How small can Sr⁷⁺ be?

Sr⁷⁺ (gallium-like strontium) has 31 electrons and a fixed nucleus, with H = Σᵢ(−½∇ᵢ² − 38/rᵢ) + W (continuum, nonrelativistic, atomic units), where W sums 1/rᵢⱼ over 465 pairs. What do bounds on energies prove about ⟨Σrᵢ⟩, ⟨Σrᵢ²⟩ and ⟨Σ1/rᵢ²⟩ in an exact ground state, of energy E?

Bounds are rounded outwards (lower ones down, upper ones up), as are the two percentages that pin ⟨Σ1/rᵢ²⟩. The gap and percentages come from the printed numbers.

The Hartree–Fock determinant [Ar] 3d¹⁰ 4s² 4p ²P° gives E ≤ −3117.8. So for an observable A and any number t, a lower bound L on H + tA gives, in the ground state, t⟨A⟩ ≥ L − E ≥ L + 3117.8. Smearing the 31 electrons to Gaussians of width s lowers their repulsion, and their difference from a screening charge (charges q shaped like exp(−r²/a²)) has a positive Coulomb energy. Dropping that square gives Onsager's inequality W ≥ Σᵢu(rᵢ) − D, with u(r) = maxₛ[Σq erf(r/√(a² + s²))/r − 1/(√(2π)s)] and D = ΣΣqq′/√(π(a² + a′²)). That leaves independent electrons, whose lowest levels we add up. At t = 0, (q, a) = (1.8, 0.041), (6.3, 0.12), (16.4, 0.37), (6.4, 0.86) gives D ≤ 1156.58 (the unrounded sum of self-energies near 31.5, 132, 290, 19.0 and cross terms near 101, 89.5, 15.1, 300, 52.4, 127). At a few radii, with one term for each Gaussian and the smeared electron's self-energy last, adding the terms as rounded:

r | best s | u(r) | screened charge 38 − ru
0.02 | 0.028 | 39 + 57 + 50 + 8 − 14 = 140 | 35.2
0.05 | 0.036 | 29.0 + 53.9 + 49.5 + 8.4 − 11.1 = 129.7 | 31.5
0.1 | 0.052 | 17.4 + 45.4 + 48.4 + 8.3 − 7.7 = 111.8 | 26.8
0.2 | 0.085 | 9.0 + 29.8 + 44.6 + 8.2 − 4.7 = 86.9 | 20.6
0.5 | 0.18 | 3.60 + 12.59 + 29.99 + 7.41 − 2.22 = 51.37 | 12.3
1 | 0.39 | 1.80 + 6.30 + 16.26 + 5.54 − 1.02 = 28.88 | 9.1
2 | 0.87 | 0.90 + 3.15 + 8.18 + 3.13 − 0.46 = 14.90 | 8.2

Lower bounds on the filled levels of −½∇² − 38/r + u are 1s² −588.95, 2s² −84.05, 2p⁶ −77.72, 3s² −17.22, 3p⁶ −14.78, 3d¹⁰ −10.20, 4s² −5.46, 4p −4.71, so E ≥ −2053.07 − 1156.58 ≥ −3209.7. That gap, 91.9 or 2.9% of the upper bound's size, gets divided by t, so t can't be small, while a large t distorts the atom.

The virial theorem puts the kinetic energy at T ≤ 3209.7. Hardy's inequality gives ⟨Σ1/rᵢ²⟩ ≤ 8T ≤ 25678. Filling oscillator shells, 2 × 1.5 + 6 × 2.5 + 12 × 3.5 + 11 × 4.5 = 109.5, gives ⟨Σrᵢ²⟩ ≥ 109.5²/2T ≥ 1.8. Filling hydrogenic ones gives ⟨Σ1/rᵢ⟩ ≤ 2√((2/2 + 8/8 + 18/18 + 3/32)T) ≤ 200, so ⟨Σrᵢ⟩ ≥ 31²/200 ≥ 4.8. Adding tA to the one-electron potential, and refitting the screening, gives, around the best t:

A | t | L | ⟨A⟩
Σ1/rᵢ² | −0.02 | −3367.3 | ≤ 12475
Σ1/rᵢ² | −0.05 | −3678.5 | ≤ 11214
Σ1/rᵢ² | −0.1 | −4716.9 | ≤ 15991
Σ1/rᵢ² | 0.03 | −3018.9 | ≥ 3296
Σ1/rᵢ² | 0.07 | −2820.2 | ≥ 4251
Σ1/rᵢ² | 0.15 | −2532.8 | ≥ 3900
Σrᵢ | 30 | −2858.0 | ≥ 8.6
Σrᵢ | 70 | −2458.8 | ≥ 9.4
Σrᵢ | 150 | −1766.8 | ≥ 9.0
Σrᵢ² | 30 | −3020.5 | ≥ 3.2
Σrᵢ² | 70 | −2849.7 | ≥ 3.8
Σrᵢ² | 150 | −2579.4 | ≥ 3.5

With the term 70r², (q, a) = (1.6, 0.039), (5.5, 0.11), (19.9, 0.32), (4, 0.48) gives D ≤ 1425.51 and, per electron, the lower bounds 1s² −574.32, 2s² −69.20, 2p⁶ −62.96, 3s² 4.37, 3p⁶ 6.36, 3d¹⁰ 9.43, 4f³ 33.14, so H + tA ≥ −1424.18 − 1425.51 ≥ −2849.7. Hence ⟨Σrᵢ²⟩ ≥ (−2849.7 + 3117.8)/70 ≥ 3.8. Compared with t = 0, this filling has 3 more in 4f, with 2 fewer in 4s and 1 fewer in 4p.

With the term 70r, (q, a) = (1.7, 0.039), (5.5, 0.11), (18.2, 0.3), (5.7, 0.48) gives D ≤ 1467.40 and, per electron, the lower bounds 1s² −567.64, 2s² −57.48, 2p⁶ −52.12, 3s² 20.41, 3p⁶ 22.19, 3d¹⁰ 24.93, 4f³ 49.45, so H + tA ≥ −991.35 − 1467.40 ≥ −2458.8. Hence ⟨Σrᵢ⟩ ≥ (−2458.8 + 3117.8)/70 ≥ 9.4.

The term −0.05/r² lowers the effective l of s states to √(¼ − 0.1) − ½ = −0.11. Then (q, a) = (1.7, 0.034), (6.1, 0.11), (15.8, 0.35), (7.3, 0.79) gives D ≤ 1195.90 and, per electron, the lower bounds 1s² −774.94, 2s² −100.28, 2p⁶ −80.68, 3s² −19.82, 3p⁶ −15.09, 3d¹⁰ −10.12, 4s² −5.94, 4p −4.76, so H + tA ≥ −2482.54 − 1195.90 ≥ −3678.5. Hence ⟨Σ1/rᵢ²⟩ ≤ (−3678.5 + 3117.8)/(−0.05) ≤ 11214.

For comparison, per electron in the determinant's (not canonical) orbitals:

subshell | ⟨1/r²⟩ | ⟨r⟩ | ⟨r²⟩
1s | 2824 | 0.0402 | 0.00216
2s | 287 | 0.177 | 0.0367
2p | 95.2 | 0.152 | 0.0282
3s | 49.6 | 0.500 | 0.286
3p | 16.0 | 0.500 | 0.290
3d | 8.19 | 0.489 | 0.289
4s | 8.80 | 1.26 | 1.77
4p | 2.76 | 1.34 | 2.03
sum over all 31 | 7091 | 14.1 | 11.0

So ⟨Σ1/rᵢ²⟩, of which 1s supplies 80%, is pinned between 59% and 159% of the determinant's value. The bound on ⟨Σrᵢ⟩ reaches 67% (from T alone, 34%), and that on ⟨Σrᵢ²⟩, of which 4s supplies 32%, reaches 35% (from T alone, 16%). Neither gets an upper bound, since for t < 0 the energy is unbounded below.